Ising model on the stretched triangular lattice, with J₁, J₂, J₄, J₅ and h

The infinite stretched triangular lattice consists of the integer points (x, y) with x + y even, with metric R² = x² + 5y². Each site has a spin σ = ±1, and H = Σ J σᵢσⱼ − Σ h σᵢ, counting each pair once, with couplings labelled by symmetry class.

class | R² | example | pairs per site
1 | 4 | (0,0) to (2,0) | 1
2 | 6 | (0,0) to (1,1) | 2
4 | 16 | (0,0) to (4,0) | 1
5 | 20 | (0,0) to (0,2) | 1

Bound the ground-state energy per site, E₀, for (J₁, J₂, J₄, J₅, h) = (−4, 1, 4, 2, 5), (4, −2, 1, −1, 1), (3, 1, 1, 1, 5), (3, 1, 2, 3, 19), (20, 12, 8, −5, 1) and (−3, 1, −1, 3, 1).

With spatial averages M = ⟨σ⟩ and C = ⟨σᵢσⱼ⟩, the energy per site is E = J₁C₁ + 2J₂C₂ + J₄C₄ + J₅C₅ − hM. An inequality that holds in every state of a small cluster can be averaged over all the cluster's symmetry images. That makes it a linear constraint on these moments in any configuration, periodic or not. Below, a, b, c, … are the values on a cluster's sites, in order, and brackets give the classes of their pairs. Each step adds a constraint that the last optimum violates, and minimizes E again. The steps were picked from a wider search, with the final certificate known.

For (−4, 1, 4, 2, 5), E = −5M − 4C₁ + 2C₂ + 4C₄ + 2C₅. Term by term, E ≥ −17 at the moments (M, C₁, C₂, C₄, C₅) = (1, 1, −1, −1, −1).
On the pair a (0,0), b (4,0) [in class 4], L₁ = ⟨(1−a)(1−b)⟩ = 1 − 2M + C₄ ≥ 0. It was −2 at the last optimum; now linear programming gives E ≥ −12 at (0, 1, −1, −1, −1).
On the straight row a (−2,0), b (0,0), c (2,0) [ab, bc in class 1; ac in 4], ⟨(a−b+c)²⟩ = 3 − 4C₁ + 2C₄ ≥ 1, as the sum is odd, so L₂ = 1 − 2C₁ + C₄ ≥ 0. It was −2; now E ≥ −9 at (1, 1, −1, 1, −1).
On (0,0), (0,2) [in class 5], L₃ = ⟨(1−a)(1−b)⟩ = 1 − 2M + C₅ ≥ 0. It was −2; now E ≥ −8 at (0, 0, −1, −1, −1).
On (0,0), (1,1), (0,2) [ab, bc in 2; ac in 5], (a+b+c)² ≥ 1 gives L₄ = 1 + 2C₂ + C₅ ≥ 0. It was −2; now E ≥ −6 at (0, 0, 0, −1, −1).
The certificate is E + 6 = 2L₁ + 2L₂ + (1/2)L₃ + L₄ + (1/2)(1 + C₅), in which no term is negative. From above, a search of periodic cells suggests σ = −1 only where x + 2y ≡ 0, 1, 2, 3 mod 8 (8-site cell). Per cell 4 of 8, 8 of 16, 8 of 8 and 8 of 8 pairs are antiparallel, which matches the optimum, so E₀ = −6.
Relative to the ordering energy (a uniformly random configuration’s energy minus this one’s), 6, the gap went 183%, 100%, 50%, 33%, 0, and dropping one constraint reopens it to 50% (L₁), 67% (L₂), 17% (L₃) or 33% (L₄). For general couplings the multipliers are (J₁ + 2J₄)/2 on L₁, −J₁/2 on L₂, (h − J₁ − 2J₄)/2 on L₃, J₂ on L₄ and (J₁ − 2J₂ + 2J₄ + 2J₅ − h)/2 on (1 + C₅). Varying h alone, the proof holds for 4 ≤ h ≤ 6.

For (4, −2, 1, −1, 1), E = −M + 4C₁ − 4C₂ + C₄ − C₅. With L₁ to L₄, E ≥ −10 at (0, −1, 1, −1, 1).
On (0,0), (2,0), (1,1) [ab in 1; ac, bc in 2], (a+b−c)² ≥ 1 gives L₅ = 1 + C₁ − 2C₂ ≥ 0. It was −2; now E ≥ −6 at (0, −1, 0, −1, 1).
On the sites of L₂, (a+b+c)² ≥ 1 gives L₆ = 1 + 2C₁ + C₄ ≥ 0. It was −2; now E ≥ −5 at (1, −1, 0, 1, 1).
On (0,0), (2,0) [in class 1], L₇ = ⟨(1−a)(1−b)⟩ = 1 − 2M + C₁ ≥ 0. It was −2; now E ≥ −13/3 at (1/3, −1/3, 1/3, −1/3, 1).
The certificate is E + 13/3 = (1/6)L₁ + 2L₅ + (5/6)L₆ + (1/3)L₇ + (1 − C₅). Take σ = −1 only where x ≡ 0, 1 mod 6 (6-site cell). Per cell 4 of 6, 4 of 12, 4 of 6 and 0 of 6 pairs are antiparallel, which matches the optimum, so E₀ = −13/3.
Relative to the ordering energy, 13/3, the gap went 131%, 38%, 15%, 0, and dropping one constraint reopens it to 3.8% (L₁), 85% (L₅), 38% (L₆) or 15% (L₇). For general couplings the multipliers are (4J₄ + h − 2J₁ − 2J₂)/6 on L₁, −J₂ on L₅, (2J₁ + 2J₂ + 2J₄ − h)/6 on L₆, (J₁ + J₂ − 2J₄ + h)/3 on L₇ and −J₅ on (1 − C₅). Varying J₂ alone, the proof holds for −3 ≤ J₂ ≤ −3/2. Below −3 the structure is beaten by σ = −1 only where x ≡ 0, 1, 2, 3 mod 8 (8-site cell), with moments (0, 0, 1/2, −1, 1). Above −3/2 it is beaten by σ = −1 only where x ≡ 0, 1 mod 4 (4-site cell), with moments (0, −1, 0, 1, 1).

For (3, 1, 1, 1, 5), E = −5M + 3C₁ + 2C₂ + C₄ + C₅. With L₁ to L₇, E ≥ −4 at (1/3, −1/3, −1, −1/3, 1).
On the sites of L₅, (a+b+c)² ≥ 1 gives L₈ = 1 + C₁ + 2C₂ ≥ 0. It was −4/3, but (1/3, −1/3, −1/3, −1/3, −1/3) still reaches −4.
On the rhombus a (1,−1), b (0,0), c (2,0), d (1,1) [bc in 1; ab, ac, bd, cd in 2; ad in 5], ⟨(a+b+c+d−1)²⟩ = 5 − 8M + 2C₁ + 8C₂ + 2C₅ ≥ 1, so L₉ = 2 − 4M + C₁ + 4C₂ + C₅ ≥ 0. It was −4/3; now E ≥ −10/3 at (1/3, −1/3, 0, −1/3, −1/3).
The certificate is E + 10/3 = (1/6)L₁ + (1/2)L₃ + (5/6)L₆ + (5/6)L₇ + (1/2)L₉. Take σ = −1 only where 2x + y ≡ 0, 1 mod 6 (6-site cell). Per cell 4 of 6, 6 of 12, 4 of 6 and 4 of 6 pairs are antiparallel, which matches the optimum, so E₀ = −10/3.
Relative to the ordering energy, 10/3, the gap went 20%, 20%, 0, and dropping one constraint reopens it to 5.0% (L₁), 10% (L₃), 50% (L₆), 20% (L₇) or 20% (L₉). As C₄ = −1/3 + (2/3)L₁ + (1/3)L₆ − (2/3)L₇, any configuration within ε of E₀ has −1/3 − (4/5)ε ≤ C₄ ≤ −1/3 + 4ε.

For (3, 1, 2, 3, 19), E = −19M + 3C₁ + 2C₂ + 2C₄ + 3C₅. With L₁ to L₉, E ≥ −11 at (1, 1, 0, 1, 1).
On (0,0), (1,1) [in class 2], L₁₀ = ⟨(1−a)(1−b)⟩ = 1 − 2M + C₂ ≥ 0. It was −1; now E ≥ −19/2 at (1/2, 0, 0, 0, 0).
The certificate is E + 19/2 = 2L₁ + (23/8)L₃ + (23/8)L₇ + (1/8)L₉ + (3/2)L₁₀. Take σ = −1 only where 3x − y ≡ 0 mod 8 (4-site cell). Per cell 2 of 4, 4 of 8, 2 of 4 and 2 of 4 pairs are antiparallel, which matches the optimum, so E₀ = −19/2.
Relative to the ordering energy, 19/2, the gap went 16%, 0, and dropping one constraint reopens it to 21% (L₁), 58% (L₃), 24% (L₇), 1.8% (L₉) or 16% (L₁₀). The simpler choice of σ = +1 everywhere has moments (1, 1, 1, 1, 1), so the certificate's nonzero term is L₉ = 4, and it lies (1/8)·4 = 1/2 above the lower bound.

For (20, 12, 8, −5, 1), E = −M + 20C₁ + 24C₂ + 8C₄ − 5C₅. With L₁ to L₁₀, E ≥ −25 at (0, 0, −1/2, −1, 1).
The certificate is E + 25 = (1/2)L₁ + 4L₆ + 12L₈ + (7/2)(1 + C₄) + 5(1 − C₅). Take σ = −1 only where x ≡ 0, 1, 3, 6 mod 8 (8-site cell). Per cell 4 of 8, 12 of 16, 8 of 8 and 0 of 8 pairs are antiparallel, which matches the optimum, so E₀ = −25.
Relative to the ordering energy, 25, dropping one constraint reopens the gap to 1.0% (L₁), 32% (L₆) or 62% (L₈). The simpler choice of σ = −1 only where x ≡ 0 mod 3 (3-site cell) has moments (1/3, −1/3, −1/3, −1/3, 1), so the certificate's nonzero term is 1 + C₄ = 2/3, and it lies (7/2)·(2/3) = 7/3 above the lower bound.

For (−3, 1, −1, 3, 1), E = −M − 3C₁ + 2C₂ − C₄ + 3C₅. With L₁ to L₁₀, E ≥ −7 at (0, 1, 0, 1, −1).
The certificate is E + 7 = (1/2)L₃ + L₄ + 3(1 − C₁) + (1 − C₄) + (3/2)(1 + C₅). Take σ = −1 only where y ≡ 0, 1 mod 4 (4-site cell). Per cell 0 of 4, 4 of 8, 0 of 4 and 4 of 4 pairs are antiparallel, which matches the optimum, so E₀ = −7.
Relative to the ordering energy, 7, dropping one constraint reopens the gap to 7.1% (L₃) or 21% (L₄). As C₂ = (1/2)L₄ − (1/2)(1 + C₅), any configuration within ε of E₀ has −(1/3)ε ≤ C₂ ≤ (1/2)ε.

The searches whose results were kept took 0.5 s.